Zero-point isotope shift between ¹²C³²S and ¹³C³²S

The ¹Σ⁺ state of ¹²C³²S, not rotating, is modelled in cm⁻¹ on the whole line by

H = −6.25989 d²/dx² + V, V = 65400y² − 2000y³ + 1000y⁴ − 3000y⁵, y = 1 − e⁻ˣ < 1.

Here x = 1.8(r − 1.544) for a bond length r in Å, and the reduced mass 8.72519 u gives the kinetic coefficient K = 6.25989. V was fitted to CCSD(T)/def2-TZVPP energies from 1.34 to 1.83 Å (rms error 5 cm⁻¹ about its unrounded minimum) and made to keep a single well outside that range; the rounded numbers define H.

For ¹³C³²S (reduced mass 9.24381 u) V is the same and K = 5.90868. With E(K) the lowest eigenvalue, bound Δ = E(6.25989) − E(5.90868), and the rms spread of r in ¹²C³²S. All claims are about this model, not about experiment.

Bounds, including derived ones and any figure marked "at least", are rounded outwards (lower ones down, upper ones up). Percentages of Δ come from the printed bounds, and ⟨V⟩ is the printed upper bound less the kinetic energy.

Sturm's theorem gives V ≥ 61400y², a Morse curve, so at each K used below

E(K) ≥ √(61400K) − K/4.

This is 618.4 for ¹²C³²S and 600.8 for ¹³C³²S. The state exp(−px − be⁻ˣ) has kinetic energy Kp/2. For ¹²C³²S, p = 101.68 and b = 102.2 give 318.25281 and ⟨V⟩ ≈ 320.04548, so E ≤ 638.29829, with energy variance 3.800. For ¹³C³²S, p = 104.68 and b = 105.2 give 309.26031 and ⟨V⟩ ≈ 310.91633, so E ≤ 620.17664, with energy variance 3.409. From V ≥ 61000y², the next levels are at least 1839 and 1787. Temple's inequality subtracts 3.800/1200.7 and 3.409/1166.8, leaving the lower bounds 638.29511 and 620.17371.

Subtracting gives −2 ≤ Δ ≤ 38 with the Morse bound, which does not even fix the sign. But H is linear in K, so E(K) is concave, and the slope Δ/0.35121 lies between those of chords reaching a distance h further out on either side, to fictitious masses. Errors in E are then multiplied by 0.35121/h, while curvature costs more as h grows. With h = 3, the Morse formula gives E(9.25989) ≥ 751.7 and E(2.90868) ≥ 421.8, so

(751.7 − 638.29829)/3 ≤ Δ/0.35121 ≤ (620.17664 − 421.8)/3, or 13.2 ≤ Δ ≤ 23.3.

The table repeats this with three grades of bound on E, each also calculated at the fictitious masses. The last multiplies the trial state by a sextic in y (5 ms per mass), which gives [638.297275, 638.297276] and [620.175703, 620.175704] for the two real ones.

Δ from | Morse | Temple | Temple, 7 functions
subtraction | [−2, 38] | [18.1184, 18.1246] | [18.121571, 18.121573]
h = 3 | [13.2, 23.3] | [16.1, 21.7] | [16.1, 21.7]
h = 0.9 | [8, 27] | [17.2, 19.2] | [17.2, 19.2]
h = 0.2 | [−18, 52] | [17.71, 18.56] | [17.72, 18.55]
h = 0.06 | [−100, 132] | [17.80, 18.46] | [17.81, 18.44]
h = 0.01 | [−685, 699] | [17.75, 18.50] | [17.85, 18.40]

With the Morse bound, chords at h = 3 narrow the width from 221% of Δ to 56%. With Temple's, subtraction (0.034% of Δ) beats the best chords (3.6%, at h = 0.06). With 7 functions, subtraction (1.1×10⁻⁵% of Δ) beats the best chords (3.0%, at h = 0.01). The table's best ends give 18.121571 ≤ Δ ≤ 18.121573 cm⁻¹. The harmonic rule √65400·(√6.25989 − √5.90868) = 18.20817 is too high by at least 0.086; less the Morse term 0.35121/4 it is 18.12037, too low by at least 0.0012.

The slope dE/dK is ⟨−d²/dx²⟩. Chords to K = 6.25989 ± 0.006, with 11 functions, put it between 50.847 and 50.873, so Heisenberg's inequality gives Var x ≥ 1/(4·50.873). In the other direction, the sum rule Σₙ(Eₙ − E₀)|x₀ₙ|² = 6.25989 gives Var x ≤ 6.25989/(E₁ − E₀). From V ≥ 61400y², E₂ ≥ 3060, and Lehmann's method with 10 functions proves E₁ − E₀ ≥ 1266.83. Dividing by the scale 1.8 Å⁻¹, the rms spread of r in ¹²C³²S lies in [3.894, 3.906] pm. A grid solution has 3.900 pm, with 0.53% of the sum rule beyond n = 1 (both uncertified). The harmonic value 3.88561 pm is too low by at least 0.0083 pm.

Gaps and ratios use the printed bounds unless stated. Intermediate decimals and uncertified values are each rounded from full precision, but the Morse term is subtracted from the harmonic rule as printed.